Ising model on the Cairo pentagonal lattice: how to share the energy among clusters

The infinite Cairo pentagonal lattice has sites (0,0), (4,4) of type A and (1,−3), (−3,−1), (3,1), (−1,3) of type B, repeated with periods (8,0) and (0,8), with metric R² = x² + y². Each site has a spin σ = ±1, and H = Σ J σᵢσⱼ − Σ h σᵢ, counting each pair once, with couplings labelled by symmetry class.

class | R² | example | pairs per site
1 | 8 | (5,−1) to (3,1), B–B | 1/3
2 | 10 | (0,0) to (3,1), A–B | 4/3
3 | 20 | (3,1) to (−1,3), B–B | 4/3

Bound the ground-state energy per site, E₀, for (J₁, J₂, J₃, h) = (4, 3, 1, 11), (3, 2, 1, 7) and (8, 2, 3, 6).

With spatial averages M = ⟨σ⟩ and C = ⟨σᵢσⱼ⟩, the energy per site is E = (1/3)J₁C₁ + (4/3)J₂C₂ + (4/3)J₃C₃ − (1/3)hM_A − (2/3)hM_B. If a cluster's energy ε averages to E over its symmetry images, then E₀ ≥ min ε. Equal shares divide each coefficient by the number of such terms in the cluster. Optimized shares, from a linear program, move weight between terms that are congruent under the lattice's symmetries. Consistent marginals also allow differences of congruent products that are not in H, which average to zero too. Every bound is checked exactly on all states. The clusters need not be nested, and a site's letter also stands for its value.

sites | cluster | terms in M_A, M_B, C₁, C₂, C₃ | states up to symmetry
5 | a (0,0), b (3,1), c (−1,3), d (4,4), e (1,5) | 2, 3, 1, 4, 2 | 20
8 | a (4,−4), b (1,−3), c (5,−1), d (0,0), e (8,0), f (3,1), g (7,3), k (4,4) | 4, 4, 1, 8, 4 | 84
9 | a (−1,−5), b (1,−3), c (−3,−1), d (5,−1), e (0,0), f (−5,1), g (3,1), k (−1,3), l (1,5) | 1, 8, 4, 4, 8 | 140
12 | a (7,−5), b (4,−4), c (1,−3), d (9,−3), e (5,−1), f (0,0), g (8,0), k (3,1), l (−1,3), m (7,3), o (4,4), p (1,5) | 4, 8, 3, 12, 8 | 1104

The 5-site cluster can be checked by hand. The table below lists its states up to symmetry, with their sums of the terms in M_A, M_B, C₁, C₂, C₃, and their energies.
For (4, 3, 1, 11), equal shares for (M_A, M_B, C₁, C₂, C₃) are (−11/6, −22/9, 4/3, 1, 2/3), which gives ε₁ ≥ −55/9. Adding (1/18)(ac + de) − (1/18)(ab + bd), which averages to 0, gives ε₁′ ≥ −53/9.
For (3, 2, 1, 7), equal shares are (−7/6, −14/9, 1, 2/3, 2/3), which gives ε₂ ≥ −38/9. Adding (1/18)(ac + de) − (1/18)(ab + bd), which averages to 0, gives ε₂′ ≥ −4.
For (8, 2, 3, 6), equal shares are (−1, −4/3, 8/3, 2/3, 2), which gives ε₃ ≥ −16/3. Adding −(1/9)(ac + de) + (1/9)(ab + bd), which averages to 0, gives ε₃′ ≥ −46/9.

abcde | sums of its terms | 18ε₁ | 9ε₁′ | 18ε₂ | 9ε₂′ | 3ε₃ | 9ε₃′
+++++ | 2, 3, 1, 4, 2 | −78 | −39 | −36 | −18 | 10 | 30
++++− | 2, 1, −1, 2, 0 | −98 | −50 | −64 | −33 | −14 | −40
+++−+ | 0, 3, 1, 0, 2 | −84 | −42 | −42 | −21 | 8 | 24
+++−− | 0, 1, −1, 2, 0 | −32 | −15 | −22 | −10 | −8 | −26
++−+− | 2, −1, 1, 0, −2 | −22 | −13 | −20 | −12 | −6 | −14
++−−+ | 0, 1, −1, −2, 0 | −104 | −53 | −70 | −36 | −16 | −46
++−−− | 0, −1, 1, 0, −2 | 44 | 22 | 22 | 11 | 0 | 0
+−+++ | 2, 1, 1, 0, −2 | −110 | −53 | −76 | −36 | −14 | −46
+−++− | 2, −1, −1, −2, 0 | −82 | −40 | −56 | −27 | −14 | −44
+−+−+ | 0, 1, 1, 0, −2 | −44 | −22 | −34 | −17 | −8 | −24
+−+−− | 0, −1, −1, 2, 0 | 56 | 29 | 34 | 18 | 0 | −2
+−−+− | 2, −3, 1, −4, 2 | 42 | 21 | 36 | 18 | 18 | 54
+−−−+ | 0, −1, −1, −2, 0 | −16 | −9 | −14 | −8 | −8 | −22
+−−−− | 0, −3, 1, 0, 2 | 180 | 90 | 126 | 63 | 32 | 96
−++−+ | −2, 3, 1, −4, 2 | −90 | −45 | −48 | −24 | 6 | 18
−++−− | −2, 1, −1, −2, 0 | −38 | −18 | −28 | −13 | −10 | −32
−+−−− | −2, −1, 1, 0, −2 | 110 | 57 | 64 | 34 | 6 | 14
−−+−+ | −2, 1, 1, 0, −2 | 22 | 9 | 8 | 2 | −2 | −2
−−+−− | −2, −1, −1, 2, 0 | 122 | 60 | 76 | 37 | 6 | 20
−−−−− | −2, −3, 1, 4, 2 | 318 | 159 | 216 | 108 | 46 | 138

For (4, 3, 1, 11), take σ = −1 only where x − y ≡ 0, 6, 10 mod 16 (12-site cell). Its moments (M_A, M_B, C₁, C₂, C₃) are (0, 1/2, 0, −1/2, 0), so E₀ ≤ −17/3. The table gives a lowest state of each cluster under equal shares, and its lower bounds. Gaps, in brackets, are relative to the ordering energy (a uniformly random configuration’s energy minus this one’s), 17/3. An entry “same” repeats the bound to its left.

sites | lowest state | equal | optimized | marginals
5 | +−+++ | −55/9 (7.8%) | −53/9 (3.9%) | same
8 | ++−−+++− | −7 (24%) | −53/9 (3.9%) | −52/9 (2.0%)
9 | +−−+++−−+ | −9 (59%) | −53/9 (3.9%) | −17/3
12 | ++++−−++++−+ | −115/18 (13%) | −52/9 (2.0%) | same

So E₀ = −17/3. On 5 sites equal shares pick +−+++, which, averaged over the cluster's symmetries, gives ⟨ab⟩ = −1 but ⟨ac⟩ = 1, although these are congruent. On 8 sites optimized shares still allow ++−−+++− (2/3) and +−++++−+ (1/3), which give ⟨ae⟩ = 1 but ⟨ad⟩ = −1/3.

For (3, 2, 1, 7), take σ = −1 only where y ≡ 1 mod 6 (18-site cell). Its moments are (1, 1/3, −1/3, 1/3, −1/3), so E₀ ≤ −34/9. Gaps, in brackets, are relative to the ordering energy, 34/9.

sites | lowest state | equal | optimized | marginals
5 | +−+++ | −38/9 (12%) | −4 (5.9%) | same
8 | ++−−+++− | −14/3 (24%) | −4 (5.9%) | −35/9 (2.9%)
9 | +−−+++−−+ | −6 (59%) | −4 (5.9%) | −34/9
12 | ++++−+++−+−+ | −25/6 (10%) | −35/9 (2.9%) | same

So E₀ = −34/9.

For (8, 2, 3, 6), take σ = −1 only at (1,−3), (5,−1), (−5,1), (−1,3), (4,4), with periods (8,8), (8,−8) (12-site cell). Its moments are (1/2, 0, −1, −1/2, 0), so E₀ ≤ −5. Gaps, in brackets, are relative to the ordering energy, 5.

sites | lowest state | equal | optimized | marginals
5 | ++−−+ | −16/3 (6.7%) | −46/9 (2.2%) | same
8 | ++−−+++− | −6 (20%) | −46/9 (2.2%) | −5
9 | +−−+++−−+ | −22/3 (47%) | −46/9 (2.2%) | −5
12 | +++−−+++−+−+ | −46/9 (2.2%) | −5 | same

So E₀ = −5.

The linear programs for the two largest clusters took 0.06 s on 9 sites and 0.4 s on 12 sites.